Three qubits on a triangle with ZZ coupling, and one mode with transverse coupling

With Pauli matrices X, Y, Z and an untruncated oscillator a, in units of a's quantum,
H = 1.5(Z₁ + Z₂ + Z₃) + 0.5(Z₁Z₂ + Z₁Z₃ + Z₂Z₃) + a†a + 0.8(X₁ + X₂ + X₃)(a + a†).
Bound the ground energy E from below, by sums of squares and by constraints on the ground state's moments.

Bounds are rounded outwards (lower ones down, upper ones up). Gaps and percentages come from the printed numbers, unless stated otherwise.

H is real and commutes with Z₁Z₂Z₃(−1)^(a†a) and permutations of the qubits. A Ritz state with up to 25 quanta gives E ≤ −6.51429, which is S ≈ 3.51 below the uncoupled level at −3.000. Dropping the square A†A with A = 0.8(X₁ + X₂ + X₃) + a leaves −1.92 + 1.5(Z₁ + Z₂ + Z₃) − 1.28(X₁X₂ + X₁X₃ + X₂X₃) + 0.5(Z₁Z₂ + Z₁Z₃ + Z₂Z₃), so E ≥ −6.9266, a gap of 0.12 S.

Any other squares A†A may be dropped too, if what remains acts on the qubits alone. Letting A combine a, a† and qubit operators of the same symmetry gives −6.5502, closing 91% of that gap. Further terms in A, the best pair first, with the runners-up in brackets:
(Y₁Y₂a + Y₁Y₃a + Y₂Y₃a) and (Y₁Y₂a† + Y₁Y₃a† + Y₂Y₃a†): −6.5193, 99% closed (in their place, the pair with Z₁Z₂Z₃a would reach about −6.5205 and that with (Z₁Z₂a + Z₁Z₃a + Z₂Z₃a) −6.5229).
(X₁X₂a + X₁X₃a + X₂X₃a) and (X₁X₂a† + X₁X₃a† + X₂X₃a†): −6.5169, 99% closed (in their place, the pair with (Z₁Z₂a + Z₁Z₃a + Z₂Z₃a) would reach about −6.5169 and that with Z₁Z₂Z₃a −6.5185).
(Z₁a + Z₂a + Z₃a) and (Z₁a† + Z₂a† + Z₃a†): −6.51487, 99.9% closed (in their place, the pair with (i(X₁Y₂a + Y₁X₂a + X₁Y₃a + Y₁X₃a + X₂Y₃a + Y₂X₃a)) would reach about −6.51517 and that with (X₁X₂Z₃a + X₁Z₂X₃a + Z₁X₂X₃a) −6.51569).

Pruned and rounded, such a certificate is H = R + Σ Qᵢⱼvᵢ†vⱼ, with Q positive semidefinite and given by its lower triangle:
v = (X₁ + X₂ + X₃, i(Y₁ + Y₂ + Y₃), X₁Z₂ + Z₁X₂ + X₁Z₃ + Z₁X₃ + X₂Z₃ + Z₂X₃, X₁X₂X₃, i(X₁X₂Y₃ + X₁Y₂X₃ + Y₁X₂X₃), iY₁Y₂Y₃, a, a†),
Q = [0.669; −0.08, 0.031; 0.043, −0.042, 0.07; 0.007, −0.007, 0.011, 0.003; −0.184, 0.069, −0.096, −0.015, 0.16; −0.051, 0.019, −0.027, −0.004, 0.044, 0.013; 0.737, −0.034, −0.051, −0.008, −0.078, −0.021, 0.959; 0.063, −0.034, 0.051, 0.008, −0.078, −0.021, 0, 0.041].
Expanding reproduces H's terms with oscillators, here up to adjoints and relabelling:
X₁a: 0.737 + 0.063 = 0.8
a†a: 0.959 + 0.041 = 1
iY₁a: 0.034 − 0.034 = 0
X₁Z₂a: −0.051 + 0.051 = 0
X₁X₂X₃a: −0.008 + 0.008 = 0
iX₁X₂Y₃a: 0.078 − 0.078 = 0
iY₁Y₂Y₃a: 0.021 − 0.021 = 0
What remains is R = −3.057 + 1.138(Z₁ + Z₂ + Z₃) − 1.078(X₁X₂ + X₁X₃ + X₂X₃) − 0.624(Y₁Y₂ + Y₁Y₃ + Y₂Y₃) − 0.04(Z₁Z₂ + Z₁Z₃ + Z₂Z₃) − 0.554(X₁X₂Z₃ + X₁Z₂X₃ + Z₁X₂X₃) − 0.102(Y₁Y₂Z₃ + Y₁Z₂Y₃ + Z₁Y₂Y₃) + 0.008Z₁Z₂Z₃, whose lowest eigenvalue gives E ≥ −6.605. This short version closes 78% of the first gap.

Allowing every A that is linear in the oscillator is the same as minimizing ⟨H⟩ over moments of degree 2 with all ⟨A†A⟩ ≥ 0, and gives −6.51475. An eigenstate also has ⟨[H, O]⟩ = 0, which that optimum violates. Of the most violated cases, these four gain most, with shares from unrounded bounds:
[H, X₁Z₂a] = −0.8Z₂ − 0.8iX₁Y₂ − 0.8X₁Z₂X₃ + iY₁a − X₁Z₂a + 3iY₁Z₂a + iY₁Z₂Z₃a − 1.6i(X₁Y₂a² + X₁Y₂a†a) has the mean 0.0027. Imposed alone, it closes under 1% of what is left.
[H, X₁X₂a²] = −1.6(X₁a + X₂a) − 1.6X₁X₂X₃a − 2X₁X₂a² + 3i(X₁Y₂a² + Y₁X₂a²) + i(X₁Y₂Z₃a² + Y₁X₂Z₃a²) has the mean −0.0095. Imposed alone, it closes under 1% of what is left.
[H, X₁a] = −0.8 − 0.8(X₁X₂ + X₁X₃) − X₁a + 3iY₁a + i(Y₁Z₂a + Y₁Z₃a) has the mean 0.0014. Imposed alone, it closes under 1% of what is left.
[H, X₁Z₂Z₃a] = −0.8Z₂Z₃ − 0.8i(X₁Y₂Z₃ + X₁Z₂Y₃) + i(Y₁Z₂a + Y₁Z₃a) − X₁Z₂Z₃a + 3iY₁Z₂Z₃a − 1.6i(X₁Y₂Z₃a² + X₁Y₂Z₃a†a + X₁Z₂Y₃a² + X₁Z₂Y₃a†a) has the mean −0.0029. Imposed alone, it closes under 1% of what is left.
A ground state has ⟨O†[H, O]⟩ ≥ 0 as well, since O cannot lower its energy. One case limits the fourth moment:
O = a²: ⟨1.6(X₁a†²a + X₂a†²a + X₃a†²a) + 2a†²a²⟩ ≤ 0.

In the table O runs over the products whose commutator fits the degree, and ⟨Oᵢ†[H, Oⱼ]⟩ is a positive matrix. A row keeps the bound from a subset of its constraints if that came out higher.
constraints | moments | lower bound | gap/S | time
degree 2: squares | 35 | −6.51475 | 1.3e-4 | 20 ms
and [H, O] | 35 | −6.51459 | 8.5e-5 | 20 ms
and O†[H, O] | 35 | −6.51453 | 6.8e-5 | 0.1 s
degree 4: squares alone | 83 | −6.51475 | 1.3e-4 | 80 ms
and O†[H, O] for O = a² | 83 | −6.51452 | 6.6e-5 | 80 ms
and [H, O] | 83 | −6.51442 | 3.7e-5 | 90 ms
and O†[H, O] | 83 | −6.51442* | 3.7e-5 | 2 s
*Proved, but the solver was too inaccurate to tell whether these constraints give more.
Squares of degree 4 alone gain nothing, as their quartic terms cannot cancel. The solver's residuals are bounded with the ground state's ‖aᵏψ‖ ≤ 2.4ᵏ, which follows from taking those powers for O. Maximizing ⟨H⟩ under the last row's constraints gives E ≤ −6.51338 with no trial state.

With ⟨H⟩ held below the Ritz bound, the sixth row encloses these moments of the equal mixture of ground states:
moment | first row's optimum (uncertified) | proved
⟨Z₁⟩ | −0.316 | [−0.3156, −0.3147]
⟨Z₁Z₂⟩ | 0.054 | [0.052, 0.054]
⟨X₁a⟩ | −2.148 | [−2.150, −2.147]
⟨a²⟩ | 5.156 | [5.154, 5.159]
⟨a†a⟩ | 5.136 | [5.132, 5.140]